First stop band for sound in a laminate of four layers

Longitudinal waves cross an infinite laminate of period 1, obeying −(p u′)′ = λ w u with λ = (2πν)². Its layers have thicknesses d = 0.2, 0.2, 0.5 and 0.1, moduli p = 1, 20, 10 and 50, and densities w = 3, 1.5, 8 and 2. Bound the frequencies ν₁ and ν₂ at the edges of the first gap.

Bounds are rounded outwards (lower ones down, upper ones up). Percentages come from the printed numbers, and those after “at least” are rounded down.

The edges are the two lowest antiperiodic eigenvalues λⱼ = 1/xⱼ, and by Hadamard's theorem the period's transfer matrix has (2 + tr T)/4 = Π(1 − λxⱼ). A layer with r = d/p, m = wd and φ² = λrm multiplies (u, pu′) by [[cos φ, r sin φ/φ], [−λm sin φ/φ, cos φ]]. The running product T is a power series with exact rational coefficients, shown here cut short and rounded:

through layer | r | m | T₁₁ | T₁₂ | T₂₁ | T₂₂
1 | 0.2 | 0.6 | 1 − 0.06λ + 0.0006λ² | 0.2 − 0.004λ | −0.6λ + 0.012λ² | 1 − 0.06λ + 0.0006λ²
2 | 0.01 | 0.3 | 1 − 0.0675λ + 0.00081338λ² | 0.21 − 0.004905λ | −0.9λ + 0.03105λ² | 1 − 0.1215λ + 0.0019204λ²
3 | 0.05 | 4 | 1 − 0.2125λ + 0.012283λ² | 0.26 − 0.033647λ | −4.9λ + 0.52438λ² | 1 − 1.0615λ + 0.063357λ²
4 | 0.002 | 0.2 | 1 − 0.2225λ + 0.013374λ² | 0.262 − 0.0358218λ | −5.1λ + 0.56788λ² | 1 − 1.1137λ + 0.070302λ²

The full, unrounded product has
(2 + tr T)/4 ≈ 1 − 0.33405 λ + 0.0209192 λ² − 0.000519263 λ³ + 6.92455×10⁻⁶ λ⁴ − 5.76049×10⁻⁸ λ⁵ + …

The xⱼ are the Green's operator's eigenvalues, all positive, and Newton's identities give its traces sₙ = Σ xⱼⁿ:
s₁ = Σr Σm/4 = 0.262×5.1/4 = 0.33405
s₂ ≈ 0.33405 s₁ − 0.0209192 × 2 ≈ 0.0697510
s₃ ≈ 0.33405 s₂ − 0.0209192 s₁ + 0.000519263 × 3 ≈ 0.0178701
s₄ ≈ 0.33405 s₃ − 0.0209192 s₂ + 0.000519263 s₁ − 6.92455×10⁻⁶ × 4 ≈ 0.00465613
s₅ ≈ 0.33405 s₄ − 0.0209192 s₃ + 0.000519263 s₂ − 6.92455×10⁻⁶ s₁ + 5.76049×10⁻⁸ × 5 ≈ 0.00121575

Since x₁ ≤ s₁, ν₁ ≥ 0.275 (Lyapunov, Krein). The ratio sₙ/sₙ₋₁ bounds x₁ from below, being a weighted mean of the xⱼ. Likewise the roots of (s₃ − xs₂)(s₅ − xs₄) = (s₄ − xs₃)² are Ritz values, and bound x₁ and x₂ from below. From these s₂ to s₅, x² − 0.29364x + 0.0084777 ≈ 0, so x₁ ≥ 0.26118 and x₂ ≥ 0.0324. Each leaves less of s₅ for the other: x₁⁵ + x₂⁵ ≤ s₅, with x₂ ≤ x₁, gives x₁ ≤ 0.26120 and x₂ ≤ 0.0527. The exact traces confirm all four. Without rounding, in terms of ν = 1/(2π√x), and ending at other traces, against a true gap of about 0.52009 (uncertified, from the roots of 2 + tr T):

last trace | ν₁ | ν₂ | share of the gap proved
1 | ≥ 0.275 | ≥ 0.389 | none
2 | [0.309, 0.349] | ≥ 0.395 | 8.84%
3 | [0.3112, 0.3145] | ≥ 0.498 | 35.3%
4 | [0.31139, 0.31159] | [0.605, 1.160] | 56.4%
5 | [0.3114132, 0.3114196] | [0.719, 0.885] | 78.4%
6 | [0.3114139, 0.3114142] | [0.786, 0.844] | 91.3%
7 | [0.3114139, 0.3114141] | [0.816, 0.835] | 97.0%
8 | [0.3114139, 0.3114140] | [0.8272, 0.8324] | 99.2%
9 | [0.3114139, 0.3114140] | [0.8303, 0.8318] | 99.8%

Nine traces take 24 ms and forbid 0.3114140 < ν < 0.8303, a band 91% as wide as its central frequency. By their upper bounds, the two edges supply at least 78% and 10% of s₁, and 99% and 0.27% of s₃. The travel time is Σ√(rm) ≈ 0.346 + 0.0548 + 0.447 + 0.0200, so Bragg's condition gives ν ≈ 0.576, inside the gap.